Diffusion coefficient of a two-lane exclusion process

Each site of an infinite chain is a rung, with no particle (0), one in the upper (U) or lower (L) lane, or both (2). Strings of adjacent sites change at these rates:
U0 ⇌ 0U: 2 both ways
UL ⇌ 02: 4 both ways
20 ⇌ LU: 4 both ways
2L ⇌ L2: 8 both ways
L0 ⇌ 0L: 1 both ways
LU ⇌ 02: 2 both ways
20 ⇌ UL: 2 both ways
2U ⇌ U2: 4 both ways
U ⇌ L: 2 forward, 1 back
In equilibrium the sites are independent, and 0, U, L, 2 have probabilities 1/6, 1/6, 1/3, 1/3. Particles are conserved, so there is no gap: if nothing else is conserved, hydrodynamics predicts that a wave of small wave number k relaxes at the rate Dk². Bound the Green–Kubo coefficient D.

Bounds are rounded outwards (lower ones down, upper ones up). Percentages come from the printed bounds, and the one after “at least” is rounded down.

The density is 7/6, and the particle number's variance per site is χ = 17/36. By the Varadhan–Spohn formula, Dχ is the infimum of ΣPc(d + δG)². The sum is over the forward moves, of probability P, rate c and particle displacement d, and δG is the change in any weighted count G of local patterns. G = 0 gives Dχ ≤ (1/36)(2) + (1/18)(4) + (1/18)(4) + (1/9)(8) + (1/18) + (1/18)(2) + (1/18)(2) + (1/18)(4) = 17/9, so D ≤ 4.

Upper bounds. Let N count a pattern, with * for any site. Scaling one count optimally removes b²/A, where b = ΣPc·d·δG and A = ΣPc·δG². For G = N(2L) − N(L2), the flux Pc splits by (d, δG), apart from (0, 0), as (0, −1): 2/27, (0, 1): 2/27, (1, −2): 17/162, (1, −1): 38/81, (1, 0): 137/162, (1, 1): 4/9, (1, 2): 2/81. The distinct gains from a pattern of up to 2 sites that contains no 0, alone or less its mirror image:
G | b | A | D ≤
N(UL) | 1/36 | 11/12 | 3.999
N(U2) | −1/27 | 5/9 | 3.995
N(L2) | 5/54 | 145/162 | 3.980
N(LU) − N(UL) | −1/18 | 385/324 | 3.995
N(2U) − N(U2) | 2/27 | 94/81 | 3.990
N(2L) − N(L2) | −5/27 | 128/81 | 3.955
Together, N(2L) − N(L2) and N(LU) − N(UL) have A = [[512,310], [310,385]]/324 and b = (−5/27, −1/18). The weights −A⁻¹b = (0.173, −0.0929) remove b·A⁻¹b, and give D ≤ 3.943.

Lower bounds. Take other reversible rates a, of either sign, on the same moves, such that forward minus backward rates in a window equal h(window less its last site) − h(window less its first). Then ΣPa·δG = 0 for every G, and Cauchy–Schwarz gives Dχ ≥ (ΣPad)²/Σ(Pa²/c).
With each rule padded to 2 sites (an odd extra site goes on the right), take a = 5 for U0→0U, 9 for UL→02, 9 for 20→LU, 13 for 2L→L2, 1 for L0→0L, 5 for LU→02, 5 for 20→UL, 9 for 2U→U2, and otherwise 0. Then h = 5[U] + [L] + 14[2], where brackets test a pattern. So Dχ ≥ (133/36)²/(541/72), and D ≥ 3.846.

Optimizing over all patterns, or all such rates, within a window:
sites | independent choices of a | D ≥ | D ≤ | seconds
2 | 4 | 3.848 | 3.943 | 0.01
3 | 10 | 3.876 | 3.930 | 0.06
4 | 51 | 3.906 | 3.927 | 1
5 | 192 | 3.915 | – | 3

So 3.915 ≤ D ≤ 3.927, a width of 0.31% of the upper bound. The uncorrelated estimate G = 0 is too high by at least 1.8%. With the same rates at other densities (a on 4 sites, G on 3):
density | bound from G = 0 | D ≥ | D ≤
31/110 | 1.807 | 1.786 | 1.790
13/20 | 2.597 | 2.536 | 2.548
45/28 | 5.383 | 5.317 | 5.339
351/190 | 6.168 | 6.140 | 6.150